Which cubic operators a lower bound can do without

Example 1: the azide ion with its N1–N2 and N2–N3 bonds stretched to 1.35 Å, in 6-31G

The azide ion (N₃⁻, SMILES [N-]=[N+]=[N-], with its heavy atoms numbered from the left), with its N1–N2 and N2–N3 bonds stretched from 1.16 to 1.35 Å. Its nuclei are fixed at these points, in Å:
N1 0 0 1.35
N2 0 0 0
N3 0 0 −1.35
We keep 16 electrons in 24 localized RHF/6-31G orbitals, and freeze 6 core electrons. Filled in Hartree–Fock: 1 = s(N1), 2 = σ(N1–N2), 3 = πx(N1–N2), 4 = πy(N1–N2), 5 = σ(N2–N3), 6 = πx(N2–N3), 7 = πy(N2–N3), 8 = s(N3). Empty: 9 = σ*(N1–N2), 10 = πx*(N1–N2–N3), 11 = πy*(N1–N2–N3), 12 = σ*(N2–N3). Outer (empty, and beyond the valence shells): 13–16 = s, px, py, pz on N1; 17–20 = s, px, py, pz on N2; 21–24 = s, px, py, pz on N3.

H is the Hamiltonian in these orbitals, defined by its integrals rounded to doubles, and E₀ is its lowest singlet energy, in this finite basis and not the continuum. Energies are in millihartree, measured from the Hartree–Fock energy, rounded to −163.07484 hartree. Hartree–Fock means the solution that our iterations reach, which need not be the lowest. Bounds are proved, rounding errors included, and other numbers are only computed. The bounds are rounded outwards, and the windows between them come from the printed numbers. A solve can stop short of its optimum, usually by under 0.1 millihartree, so two solves of the same program can differ slightly.

A lower bound L comes from a semidefinite program that writes H − L as a sum of squares, plus terms that vanish at this electron number and spin. The P, Q and G conditions supply the squares O†O in which O is a sum of terms a_p a_q (P), of terms a†_p a†_q (Q), or of terms a†_p a_q and a constant (G). The T2′ condition supplies (C + u)†(C + u) + (C + v)(C + v)†, whose three-body parts cancel. Here C is a sum of cubic terms a†_p a_q a_r, and u and v are sums of single annihilators. We use the doublet part of T2′, in which C has spin ½ and is a sum of terms E_pq a_r, where E_pq = a†_p↑ a_q↑ + a†_p↓ a_q↓. The dual program minimizes the energy over one- and two-electron density matrices that give the vanishing terms a zero mean and no allowed square a negative one. No real state need have these relaxed density matrices. A square's mean is a quadratic form in its coefficients, so each condition says that this form's matrix has no negative eigenvalue. To write it, we normal-order the terms with respect to Hartree–Fock, and count distinct products of spin-orbital operators as orthonormal.

An upper bound comes from a trial state, for which we try two or more choices of orbitals and starting point, suggested by a rough solve with T2′, and keep the most promising. Apart from the bound, we compute the state's second-order perturbation correction, from a random sample of its terms if there are too many to sum.

A selected-CI trial state of about 1 million determinants in natural orbitals gives E₀ ≤ −442.8, and second-order perturbation theory would lower its energy by 4.1. P, Q and G give E₀ ≥ −559.9, so the window between the bounds is 117.1 wide.

The whole T2′ matrix has rows for 24³ = 13824 index triples pqr. It gives E₀ ≥ −453.5, a window of 10.7. We now shrink it. Each round tries removing each of several sets of triples, solves again, and keeps the removal that loses least per triple. We stop after 11 rounds, or sooner if we have lost 40% of the whole matrix's gain or have fewer than four candidates.

We sort the orbitals into classes: f = 1–8 (filled); e = 9–12 (empty valence); o = 13–24 (outer). A pattern such as o†fo stands for the terms a†_p a_q a_r with p in o, one of q and r in f and the other in o.

Two measures of a set come from the present certificate, before any new solve. Its weight is its share of the squared coefficients of all the cubic terms. Its deletion cost is the mean that the squares would have at the relaxed density matrices, where they now vanish, if we just deleted those terms.

We consider the patterns with a class for every index. A round's candidates are those that hold between 5% and 60% of the remaining triples, counting as one any that would remove the same triples. We measure them all, or a random 50 if there are more. If there are more than eight, we try the five with the lowest ratio of deletion cost to (triples removed)^1.5, and three others at random.

Round 1, with 13824 triples. We try 8 of the 9 candidates.
set | triples | weight | deletion cost
f†fo | 1536 | 3.0% | 5.6
f†eo | 768 | 0.8% | 35.2
f†oo | 1152 | 0.2% | 10.0
e†fo | 768 | 5.9% | 18.2
o†ff | 768 | 1.3% | 60.9
o†fo | 2304 | 27% | 10.5
o†eo | 1152 | 17% | 5.4
o†oo | 1728 | 4.3% | 1.3
Losses (here and below, from the unrounded bounds), smallest first: o†oo 0.37, f†fo 1.1, e†fo 1.1, f†oo 2.1, o†eo 2.7, o†fo 4.3, f†eo 5.9, o†ff 12.7.
We remove o†oo, which leaves E₀ ≥ −453.8, a window of 11.0.

Round 2, with 12096 triples.
set | triples | weight | deletion cost
f†fo | 1536 | 1.2% | 1.8
f†eo | 768 | 0.5% | 20.7
f†oo | 1152 | 0.2% | 8.1
e†fo | 768 | 3.9% | 3.4
o†ff | 768 | 1.4% | 59.1
o†fe | 768 | 2.5% | 7.8
o†fo | 2304 | 31% | 10.9
o†eo | 1152 | 17% | 4.7
Losses, smallest first: e†fo 0.99, f†fo 1.0, f†oo 2.1, o†eo 2.8, o†fo 5.7, f†eo 5.9, o†fe 9.5, o†ff 14.5.
We remove f†fo, which leaves E₀ ≥ −454.9, a window of 12.1.

Round 3, with 10560 triples.
set | triples | weight | deletion cost
f†eo | 768 | 0.4% | 18.1
f†oo | 1152 | 0.1% | 7.1
e†fo | 768 | 3.4% | 2.7
e†oo | 576 | 0.2% | 0.95
o†ff | 768 | 1.3% | 60.2
o†fe | 768 | 2.5% | 8.7
o†fo | 2304 | 36% | 14.3
o†eo | 1152 | 16% | 5.4
Losses, smallest first: e†oo 0.46, e†fo 1.2, f†oo 2.3, o†eo 3.3, f†eo 6.7, o†fo 9.3, o†fe 11.1, o†ff 18.9.
We remove e†oo, which leaves E₀ ≥ −455.3, a window of 12.5.

Round 4, with 9984 triples. We try 8 of the 9 candidates.
set | triples | weight | deletion cost
f†fe | 512 | 12% | 35.8
f†eo | 768 | 0.4% | 16.2
f†oo | 1152 | 0.1% | 4.9
e†fo | 768 | 3.6% | 2.3
o†ff | 768 | 1.3% | 59.8
o†fe | 768 | 2.7% | 8.6
o†fo | 2304 | 37% | 14.8
o†eo | 1152 | 15% | 4.5
Losses, smallest first: e†fo 1.3, f†oo 2.0, o†eo 3.3, f†eo 6.5, o†fo 9.8, f†fe 12.9, o†fe 13.2, o†ff 19.7.
We remove e†fo, which leaves E₀ ≥ −456.6, a window of 13.8.

Round 5, with 9216 triples.
set | triples | weight | deletion cost
f†ff | 512 | 12% | 19.2
f†fe | 512 | 13% | 36.3
f†eo | 768 | 0.4% | 19.9
f†oo | 1152 | 0.1% | 6.4
o†ff | 768 | 1.3% | 59.9
o†fe | 768 | 2.8% | 9.9
o†fo | 2304 | 39% | 16.6
o†eo | 1152 | 18% | 6.2
Losses, smallest first: f†oo 2.6, o†eo 4.8, f†ff 10.0, o†fo 10.1, f†eo 11.2, o†fe 14.4, f†fe 15.5, o†ff 21.7.
We remove f†oo, which leaves E₀ ≥ −459.2, a window of 16.4.

Round 6, with 8064 triples.
set | triples | weight | deletion cost
f†ff | 512 | 11% | 19.7
f†fe | 512 | 11% | 33.3
f†eo | 768 | 0.3% | 15.8
o†ff | 768 | 1.3% | 62.6
o†fe | 768 | 2.8% | 9.3
o†fo | 2304 | 47% | 23.4
o†eo | 1152 | 14% | 4.7
Losses, smallest first: o†eo 4.7, f†ff 9.8, f†eo 10.2, f†fe 14.9, o†fe 15.6, o†fo 18.9, o†ff 25.1.
We remove o†eo, which leaves E₀ ≥ −463.9, a window of 21.1.

Round 7, with 6912 triples.
set | triples | weight | deletion cost
f†ff | 512 | 16% | 24.7
f†fe | 512 | 7.5% | 25.9
f†eo | 768 | 0.3% | 11.6
e†eo | 384 | 0.6% | 1.3
o†ff | 768 | 1.4% | 62.6
o†fe | 768 | 3.6% | 10.4
o†fo | 2304 | 59% | 25.1
Losses, smallest first: e†eo 1.6, f†eo 9.0, f†fe 12.6, f†ff 13.2, o†fe 15.7, o†fo 21.7, o†ff 26.4.
We remove e†eo, which leaves E₀ ≥ −465.5, a window of 22.7.

Round 8, with 6528 triples.
set | triples | weight | deletion cost
f†ff | 512 | 16% | 25.8
f†fe | 512 | 7.8% | 27.7
f†eo | 768 | 0.2% | 10.9
o†ff | 768 | 1.4% | 63.3
o†fe | 768 | 3.8% | 11.4
o†fo | 2304 | 58% | 25.0
Losses, smallest first: f†eo 8.7, f†fe 13.2, f†ff 14.3, o†fe 16.5, o†fo 22.0, o†ff 27.8.
We remove o†fo, which leaves E₀ ≥ −487.5, a window of 44.7.

Round 9, with 4224 triples.
set | triples | weight | deletion cost
f†ff | 512 | 34% | 22.7
f†fe | 512 | 17% | 12.0
f†eo | 768 | 0.8% | 10.0
e†ff | 256 | 6.5% | 79.1
e†fe | 256 | 15% | 18.2
o†ff | 768 | 5.5% | 64.8
o†fe | 768 | 9.7% | 8.5
Losses, smallest first: f†eo 8.8, f†fe 8.9, e†fe 10.0, f†ff 15.2, o†fe 15.2, e†ff 19.7, o†ff 29.0.
We remove f†eo, which leaves E₀ ≥ −496.3, a window of 53.5.

Of the 106.4 that the whole matrix gains over P, Q and G, 67% of the triples keep 97%, 47% of the triples keep 89% and 25% of the triples keep 60%.

Example 2: silanethione with its S–Si bond stretched to 2.70 Å, in 6-31G

The definitions and methods carry over from above, with every symbol now referring to this example.

Silanethione (H₂SSi, SMILES S=[SiH2]), with its S–Si bond stretched from 1.98 to 2.70 Å. Its nuclei are fixed at these points, in Å:
S 0 0 1.403
Si 0 0 −1.297
H3 0 −1.184 −2.142
H4 0 1.184 −2.142
We keep 12 electrons in 20 localized RHF/6-31G orbitals, and freeze 20 core electrons. Filled in Hartree–Fock: 1 = s(S), 2 = py(S), 3 = px(S), 4 = σ(S–Si), 5 = σ(Si–H3), 6 = σ(Si–H4). Empty: 7 = σ*(S–Si), 8 = px(Si), 9 = σ*(Si–H3), 10 = σ*(Si–H4). Outer (empty, and beyond the valence shells): 11–14 = s, px, py, pz on S; 15–18 = s, px, py, pz on Si; 19 = s on H3; 20 = s on H4.

Energies are in millihartree, measured from the Hartree–Fock energy, rounded to −687.42743 hartree.

A selected-CI trial state of about 2 million determinants in natural orbitals gives E₀ ≤ −155.2, and second-order perturbation theory would lower its energy by 0.06. P, Q and G give E₀ ≥ −200.3, so the window between the bounds is 45.1 wide.

The whole T2′ matrix has rows for 20³ = 8000 index triples pqr. It gives E₀ ≥ −158.5, a window of 3.3. We now shrink it.

We sort the orbitals into classes: c = 3, 8 (most correlated, with an occupation in the trial state more than 0.3 from Hartree–Fock's); f = 1, 2, 4–6 (other filled); e = 7, 9–20 (other empty). A pattern such as e†ce stands for the terms a†_p a_q a_r with p in e, one of q and r in c and the other in e, and ∗ is any orbital.

We consider the patterns with at most one ∗.

Round 1, with 8000 triples. We try 8 of the 15 candidates.
set | triples | weight | deletion cost
c†e∗ | 702 | 3.8% | 33.7
f†ee | 845 | 0.9% | 26.1
e†ce | 676 | 15% | 5.4
e†f∗ | 2275 | 34% | 70.9
e†ee | 2197 | 21% | 6.6
e†e∗ | 4563 | 68% | 33.4
∗†fe | 2600 | 42% | 31.1
∗†ee | 3380 | 22% | 36.2
Losses (here and below, from the unrounded bounds), smallest first: e†ee 1.4, e†ce 1.9, f†ee 2.8, c†e∗ 2.9, ∗†ee 4.5, ∗†fe 9.2, e†f∗ 10.9, e†e∗ 11.2.
We remove e†ee, which leaves E₀ ≥ −159.8, a window of 4.6.

Round 2, with 5803 triples. We try 8 of the 19 candidates.
set | triples | weight | deletion cost
c†f∗ | 350 | 3.3% | 27.7
c†ee | 338 | 0.1% | 0.76
f†ee | 845 | 0.6% | 14.0
e†ce | 676 | 16% | 5.1
e†fe | 1690 | 49% | 16.7
e†e∗ | 2366 | 65% | 22.1
∗†fe | 2600 | 55% | 24.0
∗†ee | 1183 | 0.7% | 14.9
Losses, smallest first: c†ee 0.38, e†ce 2.4, f†ee 2.9, ∗†ee 3.1, c†f∗ 3.5, e†fe 7.2, e†e∗ 9.8, ∗†fe 12.1.
We remove c†ee, which leaves E₀ ≥ −160.2, a window of 5.0.

Round 3, with 5465 triples. We try 8 of the 17 candidates.
set | triples | weight | deletion cost
f†ee | 845 | 0.5% | 11.9
f†e∗ | 1755 | 6.3% | 22.5
e†ce | 676 | 16% | 5.3
e†ff | 325 | 1.6% | 41.9
e†fe | 1690 | 49% | 18.1
e†e∗ | 2366 | 65% | 24.0
∗†ff | 500 | 12% | 50.0
∗†fe | 2600 | 56% | 25.4
Losses, smallest first: e†ce 2.6, f†ee 2.7, e†ff 6.8, e†fe 7.9, f†e∗ 8.3, ∗†ff 8.8, e†e∗ 11.0, ∗†fe 12.8.
We remove f†ee, which leaves E₀ ≥ −162.9, a window of 7.7.

Round 4, with 4620 triples. We try 8 of the 19 candidates.
set | triples | weight | deletion cost
c†fe | 260 | 0.8% | 0.48
e†ce | 676 | 17% | 6.5
e†fe | 1690 | 47% | 22.3
e†e∗ | 2366 | 63% | 29.5
∗†cf | 400 | 13% | 48.2
∗†ce | 1040 | 18% | 13.1
∗†ff | 500 | 12% | 55.0
∗†fe | 2600 | 55% | 33.3
Losses, smallest first: c†fe 0.48, e†ce 3.1, ∗†ce 6.8, ∗†cf 10.3, e†fe 10.4, ∗†ff 14.1, e†e∗ 14.3, ∗†fe 15.7.
We remove c†fe, which leaves E₀ ≥ −163.4, a window of 8.2.

Round 5, with 4360 triples. We try 8 of the 16 candidates.
set | triples | weight | deletion cost
f†fe | 650 | 7.6% | 9.9
e†ce | 676 | 18% | 6.9
e†fe | 1690 | 46% | 22.1
e†f∗ | 2275 | 49% | 82.3
e†e∗ | 2366 | 64% | 29.9
∗†ce | 1040 | 19% | 13.7
∗†ff | 500 | 11% | 53.9
∗†fe | 2340 | 54% | 32.1
Losses, smallest first: e†ce 3.5, f†fe 4.6, ∗†ce 7.3, e†fe 10.4, ∗†ff 14.1, e†e∗ 14.7, ∗†fe 15.2, e†f∗ 24.1.
We remove e†ce, which leaves E₀ ≥ −166.9, a window of 11.7.

Round 6, with 3684 triples. We try 8 of the 12 candidates.
set | triples | weight | deletion cost
f†ce | 260 | 0.1% | 0.92
f†c∗ | 380 | 7.7% | 3.3
f†fe | 650 | 9.5% | 14.4
f†e∗ | 910 | 9.6% | 15.4
e†cf | 260 | 0.8% | 9.2
e†c∗ | 312 | 2.3% | 10.4
e†fe | 1690 | 58% | 24.9
∗†cf | 400 | 12% | 47.3
Losses, smallest first: f†ce 0.68, f†c∗ 2.8, f†fe 5.0, e†cf 5.7, f†e∗ 6.0, e†c∗ 6.7, ∗†cf 9.6, e†fe 11.2.
We remove f†ce, which leaves E₀ ≥ −167.6, a window of 12.4.

Round 7, with 3424 triples.
set | triples | weight | deletion cost
f†fe | 650 | 9.8% | 15.0
f†f∗ | 875 | 33% | 27.1
e†cf | 260 | 0.8% | 9.1
e†c∗ | 312 | 1.7% | 10.3
e†ff | 325 | 1.9% | 49.5
e†fe | 1690 | 58% | 24.8
∗†cf | 400 | 11% | 48.4
∗†ff | 500 | 18% | 60.1
Losses, smallest first: f†fe 5.3, e†cf 6.2, e†c∗ 7.0, ∗†cf 10.0, e†fe 11.1, f†f∗ 12.2, e†ff 12.6, ∗†ff 15.5.
We remove e†fe, which leaves E₀ ≥ −178.7, a window of 23.5.

Of the 41.8 that the whole matrix gains over P, Q and G, 54% of the triples keep 88% and 22% of the triples keep 52%.

Example 3: the hydroperoxide ion, in 6-31G

The definitions and methods carry over from above, with every symbol now referring to this example.

The hydroperoxide ion (HO₂⁻, SMILES O[O-], with its heavy atoms numbered from the left). Its nuclei are fixed at these points, in Å:
O1 0.119 0.667 0
O2 −0.018 −0.783 0
H −0.807 0.93 0
We keep 14 electrons in 18 localized RHF/6-31G orbitals, and freeze 4 core electrons. Filled in Hartree–Fock: 1 = sp(O1), 2 = pz(O1), 3 = σ(O1–O2), 4 = σ(O1–H), 5 = s(O2), 6 = p(O2), 7 = pz(O2). Empty: 8 = σ*(O1–O2), 9 = σ*(O1–H). Outer (empty, and beyond the valence shells): 10–13 = s, px, py, pz on O1; 14–17 = s, px, py, pz on O2; 18 = s on H.

Energies are in millihartree, measured from the Hartree–Fock energy, rounded to −150.09137 hartree.

A selected-CI trial state of about 1 million determinants in localized orbitals gives E₀ ≤ −255.7, and second-order perturbation theory would lower its energy by 0.14. P, Q and G give E₀ ≥ −305.0, so the window between the bounds is 49.3 wide.

The whole T2′ matrix has rows for 18³ = 5832 index triples pqr. It gives E₀ ≥ −257.3, a window of 1.6. We now shrink it.

The sets are built from these groups of orbitals. A group's change in occupation is the sum of |occupation − Hartree–Fock occupation| over its orbitals.
group | orbitals | change in occupation in the trial state
filled(O1) | 1, 2 | 0.040
σ(O1–O2) | 3, 8 | 0.129
σ(O1–H) | 4, 9 | 0.061
filled(O2) | 5–7 | 0.063
outer s | 10, 14, 18 | 0.020
outer p | 11–13, 15–17 | 0.076

We consider the sets of triples with at least k indices in a union of up to k groups, for k = 1, 2 or 3.

Round 1, with 5832 triples. We try 8 of the 47 candidates.
set | triples | weight | deletion cost
(a) at least two indices in outer s | 432 | 12% | 3.5
(b) at least one index in outer s | 2457 | 29% | 37.3
(c) at least two indices in outer p | 1512 | 25% | 18.3
(d) at least two indices in σ(O1–H) ∪ outer p | 2432 | 39% | 58.2
(e) all three indices in outer s ∪ outer p | 729 | 2.9% | 0.60
(f) at least two indices in outer s ∪ outer p | 2916 | 47% | 37.4
(g) all three indices in filled(O1) ∪ filled(O2) ∪ outer s | 512 | 14% | 17.5
(h) all three indices in filled(O1) ∪ filled(O2) ∪ outer p | 1331 | 22% | 57.7
Losses (here and below, from the unrounded bounds), smallest first: (e) 0.24, (a) 1.6, (c) 3.8, (g) 4.5, (f) 10.4, (h) 12.6, (d) 18.1, (b) 26.0.
We remove (e), which leaves E₀ ≥ −257.6, a window of 1.9.

Round 2, with 5103 triples. We try 8 of the 45 candidates.
set | triples | weight | deletion cost
(a) at least one index in σ(O1–H) | 1736 | 23% | 48.2
(b) at least one index in outer s | 1944 | 28% | 36.8
(c) at least two indices in outer p | 972 | 26% | 18.0
(d) at least two indices in filled(O2) ∪ outer s | 1323 | 34% | 57.3
(e) at least two indices in filled(O2) ∪ outer p | 2376 | 52% | 73.5
(f) at least two indices in outer s ∪ outer p | 2187 | 50% | 36.9
(g) all three indices in filled(O1) ∪ outer s ∪ outer p | 602 | 11% | 26.4
(h) all three indices in σ(O1–O2) ∪ filled(O2) ∪ outer s | 485 | 23% | 48.5
Losses, smallest first: (c) 3.7, (g) 6.4, (f) 10.2, (h) 15.4, (d) 15.7, (a) 22.3, (e) 23.6, (b) 26.3.
We remove (c), which leaves E₀ ≥ −261.3, a window of 5.6.

Round 3, with 4131 triples. We try 8 of the 43 candidates.
set | triples | weight | deletion cost
(a) at least one index in σ(O1–H) | 1520 | 30% | 42.2
(b) at least one index in filled(O2) | 2133 | 34% | 76.6
(c) at least two indices in outer s | 243 | 11% | 1.8
(d) at least one index in outer s | 1944 | 55% | 30.0
(e) at least one index in outer p | 2430 | 56% | 86.2
(f) at least two indices in outer s ∪ outer p | 1215 | 48% | 11.0
(g) all three indices in filled(O1) ∪ σ(O1–O2) ∪ σ(O1–H) | 216 | 16% | 46.6
(h) all three indices in σ(O1–O2) ∪ σ(O1–H) ∪ outer s | 316 | 16% | 36.2
Losses, smallest first: (c) 1.1, (f) 6.5, (h) 10.6, (g) 15.8, (a) 22.6, (d) 26.5, (b) 27.0, (e) 34.3.
We remove (c), which leaves E₀ ≥ −262.4, a window of 6.7.

Round 4, with 3888 triples. We try 8 of the 44 candidates.
set | triples | weight | deletion cost
(a) at least one index in filled(O1) | 1466 | 34% | 54.9
(b) at least one index in σ(O1–H) | 1466 | 32% | 39.0
(c) at least one index in filled(O2) | 2052 | 37% | 76.5
(d) at least one index in outer s | 1701 | 48% | 28.9
(e) at least two indices in filled(O1) ∪ outer s | 668 | 23% | 26.0
(f) at least two indices in outer s ∪ outer p | 972 | 38% | 8.7
(g) all three indices in filled(O1) ∪ σ(O1–O2) ∪ filled(O2) | 343 | 17% | 36.4
(h) all three indices in σ(O1–O2) ∪ filled(O2) ∪ outer s | 350 | 14% | 38.5
Losses, smallest first: (f) 5.4, (e) 11.6, (g) 17.3, (h) 18.5, (b) 22.1, (a) 23.6, (d) 25.4, (c) 27.3.
We remove (f), which leaves E₀ ≥ −267.8, a window of 12.1.

Round 5, with 2916 triples. We try 8 of the 42 candidates.
set | triples | weight | deletion cost
(a) at least one index in filled(O1) | 1250 | 31% | 52.5
(b) at least one index in σ(O1–O2) | 1250 | 39% | 61.9
(c) at least one index in σ(O1–H) | 1250 | 35% | 37.5
(d) at least one index in filled(O2) | 1728 | 43% | 71.4
(e) at least one index in outer s | 729 | 27% | 23.3
(f) at least two indices in filled(O1) ∪ σ(O1–H) | 736 | 40% | 53.0
(g) at least two indices in filled(O1) ∪ outer s | 452 | 16% | 25.6
(h) all three indices in σ(O1–O2) ∪ σ(O1–H) ∪ outer s | 208 | 20% | 31.6
Losses, smallest first: (g) 11.5, (h) 11.7, (e) 20.0, (f) 20.3, (c) 21.8, (a) 22.9, (d) 25.0, (b) 31.1.
We remove (d), which leaves E₀ ≥ −292.7, a window of 37.0.

Of the 47.7 that the whole matrix gains over P, Q and G, 88% of the triples keep 99%, 67% of the triples keep 89% and 20% of the triples keep 26%.

Example 4: MgF⁺ at 1.95 Å (singlet), in 6-31G

The definitions and methods carry over from above, with every symbol now referring to this example.

MgF⁺, with its nuclei 1.95 Å apart along z. We keep 8 electrons in 16 localized RHF/6-31G orbitals, and freeze 12 core electrons. Filled in Hartree–Fock: 1 = σ(Mg–F), 2 = sp(F), 3 = px(F), 4 = py(F). Empty: 5 = sp(Mg), 6 = px(Mg), 7 = py(Mg), 8 = σ*(Mg–F). Outer (empty, and beyond the valence shells): 9–12 = s, px, py, pz on Mg; 13–16 = s, px, py, pz on F.

Energies are in millihartree, measured from the Hartree–Fock energy, rounded to −298.75445 hartree.

A selected-CI trial state of about 20,000 determinants in natural orbitals gives E₀ ≤ −146.52, and second-order perturbation theory would lower its energy by 0.02. P, Q and G give E₀ ≥ −158.42, so the window between the bounds is 11.90 wide.

The whole T2′ matrix has rows for 16³ = 4096 index triples pqr. It gives E₀ ≥ −146.85, a window of 0.33. We now shrink it.

We sort the orbitals into classes: f = 1–4 (filled); e = 5–8 (empty valence); o = 9–16 (outer). A pattern such as o†fo stands for the terms a†_p a_q a_r with p in o, one of q and r in f and the other in o.

We consider the patterns with a class for every index.

Round 1, with 4096 triples. We try 8 of the 10 candidates.
set | triples | weight | deletion cost
f†fo | 256 | 4.7% | 2.2
f†eo | 256 | 0.6% | 17.4
e†fo | 256 | 5.2% | 2.7
e†eo | 256 | 6.5% | 1.4
e†oo | 256 | 3.0% | 0.36
o†fe | 256 | 7.6% | 4.4
o†eo | 512 | 11% | 1.1
o†oo | 512 | 8.8% | 0.80
Losses (here and below, from the unrounded bounds), smallest first: e†eo 0.02, e†oo 0.02, o†oo 0.04, o†eo 0.04, e†fo 0.07, o†fe 0.09, f†fo 0.24, f†eo 0.30.
We remove o†oo, which leaves E₀ ≥ −146.89, a window of 0.37.

Round 2, with 3584 triples. We try 8 of the 9 candidates.
set | triples | weight | deletion cost
f†fo | 256 | 3.1% | 1.6
f†eo | 256 | 0.6% | 16.7
f†oo | 256 | 0.7% | 20.2
e†fo | 256 | 5.0% | 2.0
e†eo | 256 | 9.6% | 2.4
e†oo | 256 | 2.4% | 0.39
o†fe | 256 | 8.2% | 4.8
o†eo | 512 | 13% | 1.1
Losses, smallest first: o†eo 0.03, e†eo 0.03, e†oo 0.06, e†fo 0.07, o†fe 0.11, f†fo 0.26, f†oo 0.29, f†eo 0.31.
We remove o†eo, which leaves E₀ ≥ −146.92, a window of 0.40.

Round 3, with 3072 triples.
set | triples | weight | deletion cost
f†fo | 256 | 3.8% | 1.7
f†eo | 256 | 0.5% | 11.5
f†oo | 256 | 0.4% | 10.0
e†fo | 256 | 5.6% | 1.4
e†eo | 256 | 5.4% | 1.2
e†oo | 256 | 2.1% | 0.39
o†fe | 256 | 9.1% | 3.9
o†fo | 512 | 37% | 5.1
Losses, smallest first: e†oo 0.08, e†fo 0.10, e†eo 0.11, o†fe 0.12, o†fo 0.23, f†fo 0.30, f†oo 0.30, f†eo 0.37.
We remove e†oo, which leaves E₀ ≥ −146.99, a window of 0.47.

Round 4, with 2816 triples.
set | triples | weight | deletion cost
f†fo | 256 | 2.7% | 1.2
f†eo | 256 | 0.5% | 11.2
f†oo | 256 | 0.3% | 7.3
e†fo | 256 | 6.3% | 1.6
e†eo | 256 | 4.7% | 0.90
o†fe | 256 | 11% | 4.1
o†fo | 512 | 38% | 3.9
Losses, smallest first: e†fo 0.13, e†eo 0.13, o†fe 0.20, f†fo 0.28, o†fo 0.29, f†oo 0.32, f†eo 0.38.
We remove e†fo, which leaves E₀ ≥ −147.12, a window of 0.60.

Round 5, with 2560 triples.
set | triples | weight | deletion cost
f†fo | 256 | 3.1% | 1.2
f†eo | 256 | 0.4% | 8.6
f†oo | 256 | 0.2% | 5.3
e†eo | 256 | 3.3% | 0.46
o†fe | 256 | 11% | 3.3
o†fo | 512 | 45% | 3.5
Losses, smallest first: e†eo 0.13, o†fe 0.26, f†fo 0.36, f†oo 0.36, o†fo 0.39, f†eo 0.43.
We remove e†eo, which leaves E₀ ≥ −147.25, a window of 0.73.

Round 6, with 2304 triples. We try 8 of the 9 candidates.
set | triples | weight | deletion cost
f†fe | 128 | 1.4% | 0.68
f†fo | 256 | 2.5% | 0.96
f†oo | 256 | 0.2% | 3.8
e†fe | 128 | 8.7% | 2.6
o†ff | 128 | 3.1% | 64.0
o†fe | 256 | 12% | 2.5
o†fo | 512 | 51% | 4.1
o†ee | 128 | 2.6% | 0.19
Losses, smallest first: o†ee 0.03, e†fe 0.28, f†fe 0.29, o†fe 0.30, f†oo 0.35, f†fo 0.38, o†fo 0.49, o†ff 3.3.
We remove o†ee, which leaves E₀ ≥ −147.28, a window of 0.76.

Round 7, with 2176 triples.
set | triples | weight | deletion cost
f†fe | 128 | 1.4% | 0.72
f†fo | 256 | 2.7% | 1.1
f†eo | 256 | 0.3% | 6.1
f†oo | 256 | 0.2% | 3.8
e†fe | 128 | 9.2% | 2.5
o†ff | 128 | 3.2% | 64.1
o†fe | 256 | 13% | 2.4
o†fo | 512 | 54% | 4.0
Losses, smallest first: f†fe 0.28, e†fe 0.28, o†fe 0.30, f†oo 0.36, f†fo 0.39, f†eo 0.46, o†fo 0.49, o†ff 3.5.
We remove o†fo, which leaves E₀ ≥ −147.77, a window of 1.25.

Round 8, with 1664 triples.
set | triples | weight | deletion cost
f†fe | 128 | 6.4% | 1.0
f†fo | 256 | 14% | 1.8
f†eo | 256 | 0.7% | 5.2
f†oo | 256 | 0.8% | 5.7
e†fe | 128 | 20% | 2.2
o†ff | 128 | 8.4% | 58.7
o†fe | 256 | 27% | 1.9
Losses, smallest first: f†fe 0.41, e†fe 0.50, f†eo 0.95, f†fo 1.0, f†oo 1.1, o†fe 1.2, o†ff 7.1.
We remove f†fe, which leaves E₀ ≥ −148.18, a window of 1.66.

Round 9, with 1536 triples.
set | triples | weight | deletion cost
f†fo | 256 | 11% | 1.2
f†eo | 256 | 0.5% | 3.4
f†oo | 256 | 0.7% | 4.5
e†fe | 128 | 24% | 2.5
o†ff | 128 | 9.3% | 61.3
o†fe | 256 | 28% | 2.0
Losses, smallest first: e†fe 0.63, f†eo 0.87, f†oo 1.0, f†fo 1.1, o†fe 1.3, o†ff 7.5.
We remove f†eo, which leaves E₀ ≥ −149.05, a window of 2.53.

Round 10, with 1280 triples.
set | triples | weight | deletion cost
f†fo | 256 | 13% | 0.90
f†oo | 256 | 0.4% | 2.1
e†fe | 128 | 26% | 2.0
o†ff | 128 | 11% | 62.4
o†fe | 256 | 29% | 1.6
Losses, smallest first: f†oo 0.31, e†fe 0.62, o†fe 1.2, f†fo 1.3, o†ff 8.1.
We remove f†oo, which leaves E₀ ≥ −149.36, a window of 2.84.

Round 11, with 1024 triples.
set | triples | weight | deletion cost
f†ff | 64 | 13% | 1.1
f†fo | 256 | 13% | 0.53
f†ee | 64 | 0.0% | 0.09
e†ff | 64 | 4.1% | 18.2
e†fe | 128 | 27% | 1.5
e†ee | 64 | 1.7% | 0.09
o†ff | 128 | 14% | 63.9
o†fe | 256 | 26% | 0.98
Losses, smallest first: f†ee 0.03, e†ee 0.04, e†fe 0.63, f†ff 0.64, o†fe 1.1, f†fo 1.3, e†ff 5.9, o†ff 8.9.
We remove f†ee, which leaves E₀ ≥ −149.39, a window of 2.87.

Of the 11.57 that the whole matrix gains over P, Q and G, 62% of the triples keep 98%, 38% of the triples keep 89% and 23% of the triples keep 78%.